Twelve impenetrable particles of unequal masses

Point particles of masses 2, 3, 4, 3, 2, 2, 4, 3, 2, 3, 4 and 2 keep that order in a hard box of length 1. H = −Σ(1/mᵢ)∂ᵢ², and ψ vanishes at every contact, so this is a billiard in a 12-simplex. Bound its ground energy E, in units of π².

Bounds are rounded outwards (lower ones down, upper ones up). Percentages come from the printed bounds.

Equal masses m are free fermions with E = 650/m, and adding mass lowers E, so 325/2 ≤ E ≤ 325.

Let s₀, …, s₁₂ be the gaps. Their product φ is positive, and its local energy Hφ/φ, whose minimum is a lower bound (Barta), is 1/(s₀s₁) + 2/(3s₁s₂) + 1/(2s₂s₃) + 2/(3s₃s₄) + 1/(s₄s₅) + 1/(s₅s₆) + 1/(2s₆s₇) + 2/(3s₇s₈) + 1/(s₈s₉) + 2/(3s₉s₁₀) + 1/(2s₁₀s₁₁) + 1/(s₁₁s₁₂). Apply AM–GM with the weights (8, 5, 4, 5, 6, 6, 4, 5, 6, 5, 4, 8)/66. The resulting monomial is least at s = (8, 13, 9, 9, 11, 12, 10, 9, 11, 11, 9, 12, 8)/132, so π²E ≥ 8×66³/(8¹⁶·9³⁶·10¹⁰·11³³·12⁴²·13¹³·15²⁰·16²⁸)^(1/66), or E ≥ 152.1.

Dropping the kinetic energy of every (k + 1)-th particle turns it into a wall that may stand anywhere. A block between walls costs e/length², and by Hölder the blocks together cost at least (Σ∛e)³. Unequal blocks are triangles and tetrahedra, certified by finite elements. Their e and all cube roots are rounded down.

k | frozen particles | blocks' masses and e | cost
1 | 1, 3, 5, 7, 9, 11 | (3) 1/3; (3) 1/3; (2) 1/2; (3) 1/3; (3) 1/3; (2) 1/2 | (0.693 + 0.693 + 0.793 + 0.693 + 0.693 + 0.793)³ ≥ 82.76
1 | 2, 4, 6, 8, 10, 12 | (2) 1/2; (4) 1/4; (2) 1/2; (4) 1/4; (2) 1/2; (4) 1/4 | (0.793 + 0.629 + 0.793 + 0.629 + 0.793 + 0.629)³ ≥ 77.63
2 | 1, 4, 7, 10 | (3, 4) 1.450; (2, 2) 5/2; (3, 2) 2.062; (4, 2) 1.821 | (1.131 + 1.357 + 1.272 + 1.221)³ ≥ 123.5
2 | 2, 5, 8, 11 | (2) 1/2; (4, 3) 1.450; (2, 4) 1.821; (2, 3) 2.062; (2) 1/2 | (0.793 + 1.131 + 1.221 + 1.272 + 0.793)³ ≥ 141.4
2 | 3, 6, 9, 12 | (2, 3) 2.062; (3, 2) 2.062; (4, 3) 1.450; (3, 4) 1.450 | (1.272 + 1.272 + 1.131 + 1.131)³ ≥ 111.0
3 | 1, 5, 9 | (3, 4, 3) 4.304; (2, 4, 3) 5.043; (3, 4, 2) 5.043 | (1.626 + 1.714 + 1.714)³ ≥ 129.0
3 | 2, 6, 10 | (2) 1/2; (4, 3, 2) 4.953; (4, 3, 2) 4.953; (4, 2) 1.821 | (0.793 + 1.704 + 1.704 + 1.221)³ ≥ 159.3
3 | 3, 7, 11 | (2, 3) 2.062; (3, 2, 2) 6.125; (3, 2, 3) 5.325; (2) 1/2 | (1.272 + 1.829 + 1.746 + 0.793)³ ≥ 179.4
3 | 4, 8, 12 | (2, 3, 4) 4.953; (2, 2, 4) 5.629; (2, 3, 4) 4.953 | (1.704 + 1.778 + 1.704)³ ≥ 139.4

Each particle moves in k of its k + 1 rows, so E ≥ 82.76 + 77.63 ≥ 160.3, E ≥ (123.5 + 141.4 + 111.0)/2 ≥ 187.9 and E ≥ (129.0 + 159.3 + 179.4 + 139.4)/3 ≥ 202.3. From above, try Πsᵃ, with a power a for each gap.

gap | adjacent Σ1/m | a | Σ(1/m)/(2a − 1) | mean s
s₀ | 1/2 | 5/4 | 1/3 | 3.5/49 = 0.071
s₁ | 1/2 + 1/3 = 5/6 | 3/2 | 5/12 | 4/49 = 0.082
s₂ | 1/3 + 1/4 = 7/12 | 5/4 | 7/18 | 3.5/49 = 0.071
s₃ | 1/4 + 1/3 = 7/12 | 5/4 | 7/18 | 3.5/49 = 0.071
s₄ | 1/3 + 1/2 = 5/6 | 3/2 | 5/12 | 4/49 = 0.082
s₅ | 1/2 + 1/2 = 1 | 3/2 | 1/2 | 4/49 = 0.082
s₆ | 1/2 + 1/4 = 3/4 | 3/2 | 3/8 | 4/49 = 0.082
s₇ | 1/4 + 1/3 = 7/12 | 5/4 | 7/18 | 3.5/49 = 0.071
s₈ | 1/3 + 1/2 = 5/6 | 3/2 | 5/12 | 4/49 = 0.082
s₉ | 1/2 + 1/3 = 5/6 | 3/2 | 5/12 | 4/49 = 0.082
s₁₀ | 1/3 + 1/4 = 7/12 | 5/4 | 7/18 | 3.5/49 = 0.071
s₁₁ | 1/4 + 1/2 = 3/4 | 3/2 | 3/8 | 4/49 = 0.082
s₁₂ | 1/2 | 5/4 | 1/3 | 3.5/49 = 0.071

With Σ(2a + 1) = 49 and the fourth column's sum, Dirichlet's integral gives π²E ≤ 48×47×(185/36)/4. A polynomial factor improves on it:

degree | terms | E ≤ | excess over 202.3 | time
0 | 1 | 293.7 | 45% | 5 ms
1 | 13 | 292.8 | 45% | 6 ms
2 | 91 | 269.7 | 33% | 20 ms
3 | 455 | 264.7 | 31% | 1.1 s

So 202.3 ≤ E ≤ 264.7, where the lower bound is that of k = 3. The last trial state has the mean gaps (0.068, 0.081, 0.073, 0.073, 0.082, 0.087, 0.080, 0.073, 0.082, 0.082, 0.073, 0.078, 0.068).